A polyomino of 13 squares in the magnetic field B = 1.5

· ■ ■ · · ·
■ ■ ■ · · ·
■ ■ ■ ■ ■ ■
■ ■ · · · ·

These unit squares have the origin at the picture's lower left corner. Bound the lowest eigenvalue λ₁ of the continuum (−i∇ − A)², with curl A = B and hard walls.

Bounds, including that on |A|, are rounded outwards (lower ones down, upper ones up). Percentages come from the printed bounds.

The flux is 1.5×13/2π = 3.10 quanta. Take A = B(−0.7y + 1.4, 0.3x − 0.5).

hull corner | A/B | squared
(3, 4) | (−1.4, 0.4) | 2.12
(1, 4) | (−1.4, −0.2) | 2
(0, 3) | (−0.7, −0.5) | 0.74
(0, 0) | (1.4, −0.5) | 2.21
(2, 0) | (1.4, 0.1) | 1.97
(6, 1) | (0.7, 1.3) | 2.18
(6, 2) | (0, 1.3) | 1.69

So |A| ≤ 1.49B, and by the triangle inequality no √λₙ moves faster than 1.49 per unit of B. If the bound so carried for level n exceeds Ritz value n − 1, Lehmann–Goerisch restores tight lower bounds below n. Each step thus spends at least one level. At B = 0, where Lehmann–Goerisch starts the chain from Liu's bound on a higher level, 2.2901 ≤ λ₁ ≤ 2.2904. Each row carries one bound to the next field, checks it against the Ritz value below it, and encloses λ₁ there.

at the old B | new B | carried bound | Ritz | λ₁
λ₂₅ ≥ 32.62 | 0.1 | (√32.62 − 0.149)² ≥ 30.94 | λ₂₄ ≤ 30.49 | 2.291 to 2.292
λ₂₃ ≥ 29.85 | 0.18 | (√29.85 − 0.1192)² ≥ 28.56 | λ₂₂ ≤ 28.27 | 2.294 to 2.295
λ₂₁ ≥ 27.80 | 0.27 | (√27.80 − 0.1341)² ≥ 26.40 | λ₂₀ ≤ 26.08 | 2.300 to 2.301
λ₁₉ ≥ 25.78 | 0.36 | (√25.78 − 0.1341)² ≥ 24.43 | λ₁₈ ≤ 24.28 | 2.307 to 2.309
λ₁₈ ≥ 24.09 | 0.44 | (√24.09 − 0.1192)² ≥ 22.93 | λ₁₇ ≤ 22.76 | 2.316 to 2.317
λ₁₇ ≥ 22.58 | 0.52 | (√22.58 − 0.1192)² ≥ 21.46 | λ₁₆ ≤ 21.31 | 2.327 to 2.328
λ₁₆ ≥ 21.20 | 0.61 | (√21.20 − 0.1341)² ≥ 19.98 | λ₁₅ ≤ 19.83 | 2.341 to 2.342
λ₁₅ ≥ 19.75 | 0.66 | (√19.75 − 0.0745)² ≥ 19.09 | λ₁₄ ≤ 18.95 | 2.349 to 2.350
λ₁₃ ≥ 18.72 | 0.82 | (√18.72 − 0.2384)² ≥ 16.71 | λ₁₂ ≤ 16.63 | 2.381 to 2.383
λ₁₂ ≥ 16.49 | 0.92 | (√16.49 − 0.149)² ≥ 15.30 | λ₁₁ ≤ 15.12 | 2.405 to 2.406
λ₁₁ ≥ 15.05 | 1 | (√15.05 − 0.1192)² ≥ 14.13 | λ₁₀ ≤ 14.01 | 2.426 to 2.427
λ₁₀ ≥ 13.98 | 1.03 | (√13.98 − 0.0447)² ≥ 13.64 | λ₉ ≤ 13.53 | 2.434 to 2.435
λ₉ ≥ 13.50 | 1.15 | (√13.50 − 0.1788)² ≥ 12.21 | λ₈ ≤ 12.08 | 2.469 to 2.471
λ₈ ≥ 12.03 | 1.24 | (√12.03 − 0.1341)² ≥ 11.11 | λ₇ ≤ 11.02 | 2.498 to 2.499
λ₇ ≥ 10.97 | 1.3 | (√10.97 − 0.0894)² ≥ 10.38 | λ₆ ≤ 10.30 | 2.518 to 2.520
λ₅ ≥ 10.00 | 1.5 | (√10.00 − 0.298)² ≥ 8.204 | λ₄ ≤ 7.418 | 2.59314 to 2.59347

After 16 steps with 1471 quintic functions (7.4 s), 2.59314 ≤ λ₁ ≤ 2.59347, a width of 0.11% of the magnetic shift, which is about 2.59347 − 2.2901 = 0.30337. Also 4.218 ≤ λ₂ ≤ 4.219 and 6.345 ≤ λ₃ ≤ 6.348. The Landau bound λ₁ ≥ B reaches 58% of λ₁, and the diamagnetic bound, which is the field-free 2.2901, reaches 88%. Uncertified, the field-free state has the position covariance C ≈ [0.302, 0.115; 0.115, 0.379], so its shift B² det C/tr C ≈ 0.334 in the best linear gauge is 1.10 times the true one.